Choosing moments to bound the energy of a cube in the extended Hubbard model

The eight sites have one orbital each, and the 12 bonds are 1–2–3–4, 5–6–7–8, 1–4, 1–5, 2–6, 3–7, 4–8 and 5–8. The Hamiltonian is H = −t Σ hᵢⱼ + U Σ nᵢ↑nᵢ↓ + V Σ (nᵢ − 1)(nⱼ − 1), where hᵢⱼ = Σσ (c†ᵢσ cⱼσ + h.c.) hops along a bond. Here t = 1, U = 4 and V = 1 on the bonds, so energies are in units of t.

E₀ is the lowest energy of this finite lattice model with seven electrons. Which of 10 families of constraints raise a lower bound on it most cheaply?

Bounds are rounded outwards (lower ones down, upper ones up). Unless stated otherwise, gaps and percentages come from the printed numbers.

The one-electron levels are ±3 and ±1 (three times), so seven free electrons leave an open shell, with five in the three orbitals at −1, at a total of −11.00. With the interaction, the best determinant found gives E₀ ≤ −6.521, and a Lanczos vector of spin 1/2 over 3920 determinants gives E₀ ≤ −7.519. Their difference, 0.998, serves as the correlation energy.

A ground state chosen with total Sᶻ = ½ makes the matrix ⟨A†B⟩ positive semidefinite for A, B in any list of operators, and has ⟨A†(Σnᵢ − 7)⟩ = ⟨A†(Sᶻ − ½)⟩ = 0, so the least ⟨H⟩ under these conditions is a lower bound. The first list has 1, cᵢσ, nᵢ, nᵢ↑nᵢ↓, cᵢ↑cᵢ↓, the spins Sᵢ and their adjoints. Averaging over the 48 permutations of the sites that preserve H leaves 33 unknown moments, and the bound is −12.126. No state has the optimal moments found. They make site 1 empty, single and double with probabilities p₀ = 0.125, p₁ = 0.875 and p₂ = 0.000, for which Cauchy–Schwarz limits √(⟨h₁₂⟩² + ⟨h₁₄⟩² + ⟨h₁₅⟩²) to √(8p₁)(√p₀ + √p₂) = 0.94, yet they have √(0.917² + 0.917² + 0.917²) = 1.59.

At site 1 the equations of motion are
  [c₁↑, H] = −c₂↑ − c₄↑ − c₅↑ + 4n₁↓c₁↑ + φc₁↑,
  [n₁↓c₁↑, H] = 4n₁↓c₁↑ + φn₁↓c₁↑ − (n₁↓c₂↑ − S⁻₁c₂↓ + c†₂↓c₁↑c₁↓) − (n₁↓c₄↑ − S⁻₁c₄↓ + c†₄↓c₁↑c₁↓) − (n₁↓c₅↑ − S⁻₁c₅↓ + c†₅↓c₁↑c₁↓),
where φ = (n₂ − 1) + (n₄ − 1) + (n₅ − 1) is the potential of the other sites.
They suggest some of these 10 candidates, each taken together with adjoints, spin-rotated images and i ↔ j:
- Hubbard operators: nᵢ↓cᵢ↑ on the 8 sites
- hops: Σσ c†ᵢσ cⱼσ on the 12 bonds
- singlet pairs: cᵢ↑cⱼ↓ − cᵢ↓cⱼ↑ on the 12 bonds
- spin-dressed electrons: Sᶻᵢcⱼ↑ + S⁻ᵢcⱼ↓ on the 12 bonds
- charge-dressed electrons: nᵢcⱼ↑ on the 12 bonds
- spin twists: Sᵢ×Sⱼ on the 12 bonds
- distant charge dressings: nᵢcₖ↑ on the 12 pairs i, k two bonds apart
- distant pair dressings: c†ₖ↓cᵢ↑cᵢ↓ on the 12 pairs i, k two bonds apart
- three-site density matrices: ρ ⪰ 0 on the 24 connected triples
- stationarity conditions: ⟨[H, A†B]⟩ = 0, true of any eigenstate, for A and B of the form cᵢ↑ or nᵢ↓cᵢ↑

Each round tries every candidate left. The table gives the share of the remaining gap that it closes, and in brackets the moments that it adds. Of those that close at least 2% and a third of the round's largest share, the best per added moment is kept. A row ends when its family is kept. We stop after six rounds. Figures for sets whose bounds aren't printed use unrounded values.

candidate | round 1 | round 2 | round 3 | round 4 | round 5 | round 6
Hubbard operators | 25% (12)
hops | 23% (16) | 21% (14) | 0% (13) | <0.1% (11) | 1% (9) | 1% (9)
singlet pairs | 3% (7) | 0% (6) | 0% (6) | 0% (6) | 0% (5) | 0% (3)
spin-dressed electrons | 0% (33) | 3% (37) | 21% (54) | 25% (70)
charge-dressed electrons | 31% (32) | 62% (36)
spin twists | 0% (11) | 0% (11) | 0% (11) | 0% (11) | 0% (10) | 0% (10)
distant charge dressings | 6% (32) | 48% (34) | 23% (43)
distant pair dressings | 0.3% (29) | 5% (35) | 8% (53) | 3% (62) | 5% (74)
three-site density matrices | 39% (104) | 37% (96) | 6% (82) | 3% (79) | 2% (63) | 3% (55)
stationarity conditions | 0% (6) | 0% (6) | 0% (6) | 0% (6) | 1% (5) | 1% (3)

round | added | moments | largest block | seconds for the kept set | E₀ ≥ | gap/correlation energy
1 | Hubbard operators | 45 | 6 | 0.09 | −10.983 | 347%
2 | charge-dressed electrons | 81 | 8 | 0.1 | −8.848 | 133%
3 | distant charge dressings | 124 | 12 | 0.2 | −8.544 | 103%
4 | spin-dressed electrons | 194 | 16 | 0.4 | −8.286 | 77%
5 | distant pair dressings | 268 | 20 | 0.5 | −8.247 | 73%
6 | three-site density matrices | 323 | 20 | 0.8 | −8.225 | 71%

The distant charge dressings work together with the Hubbard operators: they raise the bound by 0.291 in round 1, but by 1.657 in round 2. Once the charge-dressed electrons are in, the gain from distant charge dressings falls from 1.657 to 0.304. Leaving one family out of the final set multiplies its gap by 1.99 (Hubbard operators), 1.94 (charge-dressed electrons), 1.31 (distant charge dressings), 1.39 (spin-dressed electrons), 1.06 (distant pair dressings) and 1.03 (three-site density matrices).

Here are some uncertified moments of the optima found, beside the symmetry-averaged trial state's. Spin correlations are left out where the energy needn't fix them yet.

moment | round 1 | round 2 | round 6 | trial state
⟨n₁↑n₁↓⟩ | 0.104 | 0.088 | 0.095 | 0.114
⟨h₁₂⟩ | 0.891 | 0.839 | 0.826 | 0.832
⟨S₁·S₂⟩ | – | – | −0.161 | −0.122

With the multipliers checked in interval arithmetic, the families kept give −8.225 ≤ E₀ ≤ −7.519. For other values of V, here is the bracket with the first list and Hubbard operators, and the share of it that one more family closes.

V | 0 | 0.5 | 2 | 4
E₀ ≤ | −6.691 | −7.039 | −10.296 | −25.687
E₀ ≥ | −8.018 | −9.368 | −17.373 | −35.259
hops | 0% | 14% | 24% | 23%
singlet pairs | 0% | 0% | 0% | 1%
spin-dressed electrons | 39% | 16% | 1% | 1%
charge-dressed electrons | 7% | 48% | 68% | 81%
spin twists | 0% | 0% | 0% | 0%
distant charge dressings | 4% | 35% | 54% | 39%
distant pair dressings | 3% | 11% | 7% | 8%
three-site density matrices | 2% | 33% | 47% | 77%
stationarity conditions | 0% | 0% | 0% | 0%